A particle in a polyomino of 14 squares

· A · · · ·
· B C D E F
G H I J K ·
· L M N · ·

A to N are unit squares. Bound the lowest eigenvalue λ of the continuum −∇² in the lettered region, with ψ = 0 on its walls. How much does λ rise when one square is removed?

Bounds, including those on each rise, are rounded outwards (lower ones down, upper ones up). Gaps and rises come from the printed bounds.

Enlarging the region lowers λ, so the enclosing 6×4 box gives λ ≥ π²(1/36 + 1/16) ≥ 0.8910. Rounding it into a disc of the same area 14 also lowers it (Faber–Krahn), so λ ≥ 2.4048²π/14 ≥ 1.297. Along a wall-to-wall chord of length ℓ, the kinetic energy is at least π²/ℓ² per unit probability. Summed over the axis-parallel chords through a point, 1/ℓ² is 1/25 + 1/16 = 41/400 in B and H; 1/25 + 1/9 = 34/225 in C, D, I and J; 1/16 + 1/9 = 25/144 in L; 1/9 + 1/9 = 2/9 in M and N; 1/25 + 1/4 = 29/100 in E and K; 1/25 + 1 = 26/25 in F and G; and no less in A. So λ ≥ 41π²/400 ≥ 1.011.

The inscribed 3×3 rectangle BCDHIJLMN gives λ ≤ 2π²/9 ≤ 2.194. A better trial state mixes the normalized ground states of two rectangles, each extended by zero: u₁ on BCDHIJLMN (3×3, level 2.194) and u₂ on BCDEHIJK (4×2, level 3.085). Where they overlap, (∫uᵢuⱼ, ∫∇uᵢ·∇uⱼ) is (0.722, 1.24) for u₁u₂. These are rounded to the safe side, and ψ = 10u₁ + 3u₂ has ∫ψ² ≥ 152.32 and ∫|∇ψ|² ≤ 321.565, so λ ≤ 2.112.

Hersch's method gives each shared edge its own number p, and adds p∫ψ² over that edge to the energy on one side and −p∫ψ² on the other, which changes nothing in total. Each square then separates into intervals with these Robin coefficients at their ends (∞ at walls), and λ is at least the lowest square's level. The table gives each interval's two coefficients and its ground state, with rounded constants and coordinates measured within the square, and adds up the exact levels, each rounded down.

square | x ends: ground state | y ends: ground state | level ≥
A | (∞, ∞): sin(πx) | (−2.86, ∞): sinh(2.84(1−y)) | 9.869 − 8.069 = 1.800
B | (∞, −0.31): sin(1.34x) | (−0.74, 2.86): sin(0.0459(1−y) + 0.016) | 1.806 + 0.002 = 1.808
C | (0.31, 0.19): cos(0.690x − 0.42) | (−0.51, ∞): sin(1.15(1−y)) | 0.476 + 1.333 = 1.809
D | (−0.19, 0.81): cos(0.620x + 0.30) | (−0.48, ∞): sin(1.19(1−y)) | 0.384 + 1.407 = 1.791
E | (−0.81, 2.86): sinh(0.399(1−x) + 0.14) | (−0.24, ∞): sin(1.40(1−y)) | −0.160 + 1.963 = 1.803
F | (−2.86, ∞): sinh(2.84(1−x)) | (∞, ∞): sin(πy) | −8.069 + 9.869 = 1.800
G | (∞, −2.86): sinh(2.84x) | (∞, ∞): sin(πy) | −8.069 + 9.869 = 1.800
H | (2.86, −0.55): sin(0.641x + 0.22) | (0.84, 0.74): cos(1.18y − 0.62) | 0.411 + 1.390 = 1.801
I | (0.55, 0.28): cos(0.873x − 0.56) | (0.62, 0.51): cos(1.01y − 0.55) | 0.761 + 1.029 = 1.790
J | (−0.28, 1.35): sin(0.711(1−x) + 0.48) | (1.02, 0.48): cos(1.13y − 0.73) | 0.505 + 1.284 = 1.789
K | (−1.35, ∞): sinh(1.06(1−x)) | (∞, 0.24): sin(1.71y) | −1.127 + 2.924 = 1.797
L | (∞, −0.51): sin(1.15x) | (∞, −0.84): sin(0.682y) | 1.333 + 0.464 = 1.797
M | (0.51, 0.29): cos(0.860x − 0.54) | (∞, −0.62): sin(1.03y) | 0.740 + 1.057 = 1.797
N | (−0.29, ∞): sin(1.36(1−x)) | (∞, −1.02): sinh(0.245y) | 1.851 − 0.061 = 1.790

Hence λ ≥ 1.789, set by J. Subdividing tightens this. Each row below uses the optimal p on its grid for the lower bound, and Rayleigh–Ritz with piecewise biquadratic functions for the upper one. Graded parts grow as 1:3:5:… from both ends.

parts per side | numbers p | functions | lower | upper | gap/upper | time
1 | 18 | 37 | 1.796 | 1.892 | 5.1% | 8 ms
2 equal | 92 | 185 | 1.824 | 1.880 | 3.0% | 20 ms
4 equal | 408 | 817 | 1.848 | 1.875 | 1.4% | 50 ms
8 equal | 1712 | 3425 | 1.860 | 1.873 | 0.69% | 0.2 s
8 graded | 1712 | 3425 | 1.8657 | 1.8715 | 0.31% | 0.2 s
16 graded | 7008 | 14017 | 1.8696 | 1.8713 | 0.091% | 1.0 s

The certificate's 1.789 closes 86% of the gap between Faber–Krahn's 1.297 and the upper bound 1.8713.

Removing a square can only raise λ. The same method encloses the new level, here for seven of the squares, favouring the well-occupied ones, beside the (uncertified) probability that each held before. Rises are measured from [1.8696, 1.8713].

removed | probability | lower | upper | rise
B, which cuts off A | 3.7% | 2.290 | 2.296 | 22% to 23%
C | 11% | 3.056 | 3.067 | 63% to 65%
D | 7.4% | 2.530 | 2.538 | 35% to 36%
H, which cuts off G | 11% | 2.624 | 2.631 | 40% to 41%
I | 31% | 4.292 | 4.303 | 129% to 131%
J | 18% | 3.087 | 3.096 | 64% to 66%
K | 1.7% | 2.065 | 2.069 | 10% to 11%